A particle in a polyiamond of 42 triangles

·· ·· ▼A ▲B ▼C ▲D ·· ·· ·· ·· ··
·· ·· ▲E ▼F ▲G ▼H ▲I ·· ·· ·· ··
▼J ▲K ▼L ▲M ▼N ▲O ▼P ▲Q ▼R ▲S ··
▲T ·· ▲U ▼V ▲W ▼X ▲Y ▼Z ▲a ▼b ▲c
▼d ▲e ▼f ▲g ▼h ▲i ▼j ▲k ▼l ·· ··
·· ·· ·· ▼m ▲n ▼o ·· ▼p ·· ·· ··

These equilateral triangles of side 1 are joined along their common edges. Bound the lowest eigenvalue λ₁ of the continuum −∇² with hard walls. Where is the particle?

Bounds are rounded outwards (lower ones down, upper ones up), and the tabulated levels μ are rounded down. Gaps come from the printed bounds.

The area is 21√3/2, so Faber–Krahn gives λ₁ ≥ 0.9990. Along the three lattice directions, chord lengths ℓ are at most (6, 5, 5) in N; (6, 5, 4) in O, X, Y and j; (5, 5, 4) in M, P, Q, V and Z. Each chord costs at least π²/ℓ², |∇ψ|² is 2/3 of the three squared derivatives' sum, and no triangle, listed or not, has a smaller Σ1/ℓ² than the first, so λ₁ ≥ (2π²/3)(1/36 + 1/25 + 1/25) ≥ 0.7091.

Crouzeix–Raviart functions are linear on each triangle and match only at edge midpoints. Their lowest level μ obeys μu = 16u − 4s, where s sums u over the other edges of an edge's two triangles. By Collatz–Wielandt, the largest s/u for any positive u on the 51 inner edges bounds μ from below:

edge | u | s | s/u ≤
AB | 12 | 14 + 28 = 42 | 3.500
BC | 14 | 12 + 28 + 11 = 51 | 3.643
BF | 28 | 12 + 14 + 29 + 48 = 103 | 3.679
CD | 11 | 14 + 25 = 39 | 3.546
DH | 25 | 11 + 48 + 33 = 92 | 3.680
EF | 29 | 28 + 30 + 48 = 106 | 3.656
EL | 30 | 29 + 25 + 55 = 109 | 3.634
FG | 48 | 28 + 29 + 48 + 71 = 176 | 3.667
GH | 48 | 25 + 48 + 71 + 33 = 177 | 3.688
GN | 71 | 48 + 48 + 77 + 88 = 261 | 3.677
HI | 33 | 25 + 48 + 48 = 121 | 3.667
IP | 48 | 33 + 80 + 63 = 176 | 3.667
JK | 7 | 25 | 3.572
KL | 25 | 30 + 7 + 55 = 92 | 3.680
LM | 55 | 30 + 25 + 77 + 71 = 203 | 3.691
MN | 77 | 71 + 55 + 71 + 88 = 285 | 3.702
MV | 71 | 55 + 77 + 49 + 81 = 262 | 3.691
NO | 88 | 71 + 77 + 80 + 97 = 325 | 3.694
OP | 80 | 48 + 88 + 97 + 63 = 296 | 3.700
OX | 97 | 88 + 80 + 96 + 95 = 359 | 3.702
PQ | 63 | 48 + 80 + 39 + 65 = 232 | 3.683
QR | 39 | 63 + 65 + 16 = 144 | 3.693
QZ | 65 | 63 + 39 + 80 + 57 = 239 | 3.677
RS | 16 | 39 + 18 = 57 | 3.563
Sb | 18 | 16 + 33 + 14 = 63 | 3.500
Td | 2 | 6 | 3.000
UV | 49 | 71 + 29 + 81 = 181 | 3.694
Uf | 29 | 49 + 20 + 37 = 106 | 3.656
VW | 81 | 71 + 49 + 96 + 82 = 298 | 3.680
WX | 96 | 97 + 81 + 82 + 95 = 355 | 3.698
Wh | 82 | 81 + 96 + 58 + 66 = 301 | 3.671
XY | 95 | 97 + 96 + 80 + 79 = 352 | 3.706
YZ | 80 | 65 + 95 + 79 + 57 = 296 | 3.700
Yj | 79 | 95 + 80 + 64 + 53 = 292 | 3.697
Za | 57 | 65 + 80 + 33 + 33 = 211 | 3.702
ab | 33 | 18 + 57 + 33 + 14 = 122 | 3.697
al | 33 | 57 + 33 + 30 = 120 | 3.637
bc | 14 | 18 + 33 = 51 | 3.643
de | 6 | 2 + 20 = 22 | 3.667
ef | 20 | 29 + 6 + 37 = 72 | 3.600
fg | 37 | 29 + 20 + 58 + 29 = 136 | 3.676
gh | 58 | 82 + 37 + 29 + 66 = 214 | 3.690
gm | 29 | 37 + 58 + 12 = 107 | 3.690
hi | 66 | 82 + 58 + 64 + 39 = 243 | 3.682
ij | 64 | 79 + 66 + 39 + 53 = 237 | 3.704
io | 39 | 66 + 64 + 14 = 144 | 3.693
jk | 53 | 79 + 64 + 30 + 23 = 196 | 3.699
kl | 30 | 33 + 53 + 23 = 109 | 3.634
kp | 23 | 53 + 30 = 83 | 3.609
mn | 12 | 29 + 14 = 43 | 3.584
no | 14 | 39 + 12 = 51 | 3.643

So μ ≥ 16 − 4×352/95 = 112/95, from XY. Liu's bound 1/λ₁ ≤ 1/μ + (0.1893h)² allows for what such functions miss on triangles of side h. With h = 1 it gives λ₁ ≥ 1.131. From above, take a continuous piecewise linear ψ with these values on the lattice with h = 1/2, where dots lie on the wall:

         ·   ·   ·   ·   ·
           ·   1   2   2   ·
             ·   4   6   4   ·
           ·   5   9   9   6   ·
 ·   ·   ·   5  10  13  13   8   ·   ·   ·
   ·   0   2   8  14  17  16  11   6   3   ·
     ·   ·   ·  11  17  19  17  12   7   3   ·
   ·   ·   ·   8  15  19  18  15  10   5   2   ·
 ·   0   ·   5  11  15  16  15  11   6   ·   ·   ·
   ·   0   2   6  10  12  10   8   5   ·
     ·   ·   ·   5   7   6   ·   2   ·
               ·   3   3   ·   ·   ·
                 ·   ·   ·       ·

With Σψ² = 6006 and Σψψ′ = 16346 over neighbouring pairs, λ₁ ≤ 32(18018 − 16346)/(18018 + 16346) ≤ 1.557. On finer meshes, the same two methods give:

h | edges | μ | lower | upper | gap/upper | time
1/2 | 228 | 1.3609 | 1.344 | 1.545 | 13% | 10 ms
1/4 | 960 | 1.407 | 1.402 | 1.476 | 5.0% | 20 ms
1/8 | 3936 | 1.4257 | 1.424 | 1.453 | 2.0% | 60 ms
1/16 | 15936 | 1.433 | 1.432 | 1.444 | 0.83% | 0.7 s (also bounding λ₂ to λ₅)

Given λ₂ ≥ 2.98 from the last mesh, Lehmann–Goerisch with 3753 quartic functions narrows this to 1.438329 ≤ λ₁ ≤ 1.438377.

From the largest down, the probabilities in the best trial state, and in brackets those of the Crouzeix–Raviart eigenvector at h = 1 (both uncertified), are X 11.2% (10.3%), O 9.5% (8.7%), W 8.7% (8.2%), Y 8.5% (8.1%), N 7.0% (6.7%), Z 5.4% (5.1%), h 5.3% (5.2%), V 4.7% (5.0%), P 4.7% (4.6%), M 4.5% (5.0%), j 4.4% (4.8%), G 3.6% (3.3%) and the other 30 together 22.5% (25.0%).